Stretching zero-point energy of chloro(dimethyl)silane

Consider the 7 bonds to hydrogen of chloro(dimethyl)silane (SMILES C[SiH](C)Cl), leaving out all other motion: 1 is Si–H (1.491 Å, a = 1.48 Å⁻¹); 2 and 3 are C–H (1.101 Å, a = 1.92 Å⁻¹); 4 and 5 are C–H (1.103 Å, a = 1.93 Å⁻¹); 6 and 7 are C–H (1.102 Å, a = 1.93 Å⁻¹). With Δrᵢ a bond's extension and aᵢ its Morse parameter, let xᵢ = aᵢΔrᵢ ∈ ℝ, pᵢ = −i∂/∂xᵢ and yᵢ = 1 − exp(−xᵢ). Wilson's kinetic matrix and B3LYP/def2-SVP force constants, rounded and without couplings under 0.4%, give symmetric matrices g and f. In cm⁻¹, H = p·gp + y·fy, with

p·gp = 38p₁² + 66.8(p₂² + p₃²) + 67.5(p₄² + p₅² + p₆² + p₇²) − 3.2(p₂p₄ + p₂p₆ + p₃p₅ + p₃p₇) − 3.3(p₄p₆ + p₅p₇),
y·fy = 32700y₁² + 36400(y₂² + y₃²) + 35500(y₄² + y₅²) + 35900(y₆² + y₇²).

Bound its lowest eigenvalue E. All claims are about this model, not about experiment.

Bounds, including any figure marked "at least", are rounded outwards (lower ones down, upper ones up); within lower bounds, ε and d·η/2 are rounded up, and the bonds' energies down. The percentages below come from the printed numbers.

Uncoupled, each bond would be a Morse oscillator with energy √(gᵢᵢfᵢᵢ) − gᵢᵢ/4, in all 1105.220 + 2·1542.633 + 2·1531.108 + 2·1539.804 = 10332.310. Since |2gᵢⱼpᵢpⱼ| ≤ ε(gᵢᵢpᵢ² + gⱼⱼpⱼ²) for ε = |gᵢⱼ|/√(gᵢᵢgⱼⱼ), and likewise for f, paying for the cross terms leaves the shares (1, 0.952, 0.952, 0.951, 0.951, 0.951, 0.951) of the gᵢᵢ and (1, 1, 1, 1, 1, 1, 1) of the fᵢᵢ. So E ≥ 1105.21 + 2·1505.55 + 2·1493.53 + 2·1502.01 = 10107.39, and with one quantum in bond 1 the next level is at least 12260.83.

Completing a square with any vector field F(x) gives p·gp ≥ div F − F·g⁻¹F. Take F = N(y − η) for a matrix N with diagonal d, so that div F = Σdᵢ(1 − yᵢ), and put η = f⁻¹d/2. What remains is a quadratic form, and

E ≥ tr N − d·η/2 whenever f − Nᵀg⁻¹N ⪰ 0.

For N = diag(1114.7, 1521.8, 1521.8, 1510, 1510, 1518.7, 1518.7) that matrix has the pivots 1.16, 1690, 1690, 1270, 1270, 1.21, 1.21, and E ≥ 10215.7 − 105.55. The choice N = √(gf) makes the matrix vanish. Its trace is half the sum of the harmonic frequencies 2229.4, 3032.8, 3032.8, 3140.8, 3140.8, 3153.1, 3153.1, which before their rounding is at least 10441.3454. It has d = (1114.72, 1559.11, 1559.11, 1547.75, 1547.75, 1556.45, 1556.45) and η = (0.0170, 0.0214, 0.0214, 0.0218, 0.0218, 0.0217, 0.0217), whose unrounded values give d·η/2 ≤ 110.3705.

From above, take the product of exp(−bᵢ(1 − mᵢ)xᵢ + bᵢyᵢ), with b = (29.33, 23.34, 23.34, 22.93, 22.93, 23.06, 23.06) and means ⟨y⟩ = m = (0.017, 0.0214, 0.0214, 0.0218, 0.0218, 0.0217, 0.0217). Its energy is 5110.35 (kinetic) + 5111.62 (variances) + 110.34 (m·fm). Ritz's method multiplies it by polynomials in y. Each distance below is to the best opposite bound, 10330.984865 or 10330.984867, relative to the anharmonic correction 110.3705.

method | bound | distance | time
N diagonal | ≥ 10110.15 | 200% | 20 ms
N on bonds that meet (19 entries) | ≥ 10330.9749 | 0.0090% | 20 ms
N full (49 entries) | ≥ 10330.9749 | 0.0090% | 10 ms
degree 0 (1 function) | ≤ 10332.4 | 1.3% | 40 ms
degree 2 (36 functions) | ≤ 10331.005 | 0.018% | 40 ms
degree 4 (330 functions) | ≤ 10330.984898 | 3.0×10⁻⁵% | 60 ms
degree 6 (1716 functions) | ≤ 10330.984867 | 1.8×10⁻⁶% | 100 ms

Temple's inequality, with the variance 0.001879 at degree 6 and the next level's bound 12260.83, gives E ≥ 10330.984865. That beats the full N. So 10330.984865 ≤ E ≤ 10330.984867 for chloro(dimethyl)silane, and the uncoupled value is too high by at least 1.3.

Forcing some entries of N to zero, and maximizing its trace again, shows what the 5 kinds of pair with the largest |NᵢⱼNⱼᵢ| are worth; the loss is the fall in the lower bound. Couplings are relative to the geometric mean of the diagonal, and the correlation of the y's is the Ritz state's.

pairs | bonds | in g | in f | correlation | loss
(4,6) (5,7) | C–H, C–H | −0.024 | 0 | −0.012 | 75
(2,6) (3,7) | C–H, C–H | −0.024 | 0 | −0.012 | 73
(2,4) (3,5) | C–H, C–H | −0.024 | 0 | −0.012 | 73
(6,7) | C–H, C–H | 0 | 0 | 0.000 | <0.3
(2,3) | C–H, C–H | 0 | 0 | 0.000 | <0.3

For other masses, recalculate the full N, and the Ritz value at degree 6 with b and m adapted to the new g. A deuteron on bond 1 makes g₁₁ = 19.69 and 10023.243 ≤ E ≤ 10023.254. A deuteron on bond 2 makes g₂₂ = 35.99 and 9923.657 ≤ E ≤ 9923.669. A deuteron on bond 4 makes g₄₄ = 36.37 and 9926.795 ≤ E ≤ 9926.807. A deuteron on bond 6 makes g₆₆ = 36.37 and 9924.481 ≤ E ≤ 9924.493. In this model deuterium therefore prefers bond 2 (C–H), by at least 0.81 cm⁻¹.

Gaps and ratios use the printed bounds unless stated. Intermediate decimals and uncertified values are each rounded from full precision. The final lower bound is from Temple's inequality.